The 1sσ level of SH¹⁶⁺ at R = 0.15 bohr

An electron in ℝ³ has H = −½Δ − 16/r_A − 1/r_B in atomic units, with A and B fixed 0.15 apart. In ξ = (r_A+r_B)/0.15 and η = (r_B−r_A)/0.15, 1sσ has axial angular momentum m = 0, no node in ξ and no node in η. We enclose the 1sσ eigenvalue E.

Bounds are rounded outwards (lower ones down, upper ones up). Gaps and percentages come from the printed numbers, unless stated otherwise.

At R = 0 the level is the 1s state of charge 17, at −289/2. At large R, 1sσ becomes A's n = 1 parabolic state with n₁ = 0, n₂ = 0, at −128. The multipole series −128 − 1/R estimates −134.67, without proof.

With E = −(800/9)p², 2r_Ar_B(H−E) splits into
X = −∂(ξ²−1)∂ + p²(ξ²−1) − 2.55ξ on ξ > 1 and Y = −∂(1−η²)∂ + p²(1−η²) − 2.25η on |η| < 1.
Let α be X's lowest eigenvalue, and β Y's lowest. Both grow with p, and they cancel at the p of 1sσ. So any p and λ with α ≥ λ ≥ −β prove E ≥ −(800/9)p², and the reverse inequalities prove the reverse.

For a lower bound take p = 1.24 and λ = −0.11, and put ν = 2.55/2p = 255/248 and x = 2.48(ξ−1). Expand in Laguerre functions, f = e^(−x/2) Σ cₖLₖ(x). X is the diagonal 4.96(k+1/2) − ν(ν−1) − 2.55, plus D†D with D = x d/dx + x/2 − 7/248. D†D is a sum of squares that link neighbouring k. Dropping the squares that reach k ≥ 2 can only lower X + 0.11. It leaves a diagonal tail ≥ 9.93 and this form, exact in the proof and rounded here:
0.01098c₀² + 4.971c₁² + (0.02823c₀ + c₁)².
Gaussian elimination, here and below on the exact form, gives the pivots 0.0118 (c₀), 5.90 (c₁). Each negative one counts an eigenvalue under λ, and with no negative pivot, α ≥ −0.11.

On series Σ (2l+1)uₗPₗ(η) of Legendre polynomials, Y − 0.11 has the form Σ [(2l+1)(l²+l−2.36)uₗ² + 2.25(l+1)(uₗ−uₗ₊₁)² + 1.5376(l+1)(l+2)(uₗ−uₗ₊₂)²/(2l+3)]. Dropping the squares that reach l ≥ 4 leaves a tail ≥ 17.64 and this symmetric 4×4 band matrix:
l | diagonal | to l+1 | to l+2 | pivot
0 | 0.9151 | −2.25 | −1.025 | 0.915
1 | 7.515 | −4.5 | −1.845 | 1.98
2 | 30.48 | −6.75 | – | 4.47
3 | 76.08 | – | – | 34.9
With no negative pivot, β ≥ 0.11 and E ≥ −(800/9)(1.24)² ≥ −136.7.

For an upper bound keep every square, but set the coefficients with k ≥ 2 or l ≥ 4 to zero, which can only raise α and β. At p = 1.225, λ = −0.13 and ν = 51/49, X + 0.13 gives
−0.01248c₀² + 4.888c₁² + (0.04082c₀ + c₁)² + (−0.9592c₁)²,
which is about −0.011 at (c₀, c₁) = (1, 0), so α < −0.13. Y − 0.13 gives Σ [(2l+1)(l²+l−2.38)uₗ² + 2.25(l+1)(uₗ−uₗ₊₁)² + 1.500625(l+1)(l+2)(uₗ−uₗ₊₂)²/(2l+3)], which is about −25 at (u₀, u₁, u₂, u₃) = (50, 18, 4, 1). So β < 0.13 and E < −133.3.

Keeping N Laguerre and L Legendre terms, and tuning p, gives these bounds on E. The spreads are the distances between the two bounds on α, and on β, at the true p.
N | L | α spread | β spread | lower | upper | gap/(−E) | time
0 | 0 | – | – | −461 | none | – | 5 ms
2 | 2 | 3×10⁻⁵ | 1 | −255 | −126 | 96% | 6 ms
2 | 4 | 3×10⁻⁵ | 0.02 | −135.34 | −134.50 | 0.62% | 6 ms
2 | 6 | 3×10⁻⁵ | 1×10⁻⁵ | −134.5301 | −134.5279 | 0.0016% | 7 ms
3 | 8 | 2×10⁻⁶ | 1×10⁻⁹ | −134.528345 | −134.528249 | 7.1×10⁻⁵% | 7 ms
4 | 8 | 2×10⁻⁷ | 1×10⁻⁹ | −134.5282802 | −134.5282712 | 6.7×10⁻⁶% | 7 ms
The first row, with no squares, solves 2p + 1.275/p − 1.625625/p² = 4.8. With long cuts but one whole group of squares omitted, the bound is −215 without 2.25(1−η) (60% too low), −209 without p²(1−η²) (55% too low) and −134.588 without D†D (0.044% too low). The estimate −134.67 was 0.11% too low.

Uncertified, the eigenfunctions of X and Y for 1sσ have ⟨ξ⟩ = 1.411, ⟨ξ²⟩ = 2.159, ⟨η⟩ = 0.590 and ⟨η²⟩ = 0.496. So ⟨1/r_A⟩ = (40/3)(1.411 + 0.590)/(2.159 − 0.496) = 16.0, ⟨1/r_B⟩ = (40/3)(1.411 − 0.590)/(2.159 − 0.496) = 6.58. Their unrounded values give ⟨−½Δ⟩ = 129 and, by the virial theorem, dE/dR = 39.

Stretching SH¹⁶⁺ in 1sσ, cuts that reach a gap of 0.01% before rounding give:
R | p | N | L | E
0.08 | 0.67 | 2 | 5 | [−138.45, −138.44]
0.15 | 1.2 | 2 | 6 | [−134.54, −134.52]
0.25 | 2.0 | 2 | 7 | [−132.01, −132.00]
0.4 | 3.2 | 2 | 8 | [−130.51, −130.50]
0.6 | 4.8 | 2 | 9 | [−129.68, −129.66]
1.2 | 9.6 | 2 | 12 | [−128.85, −128.83]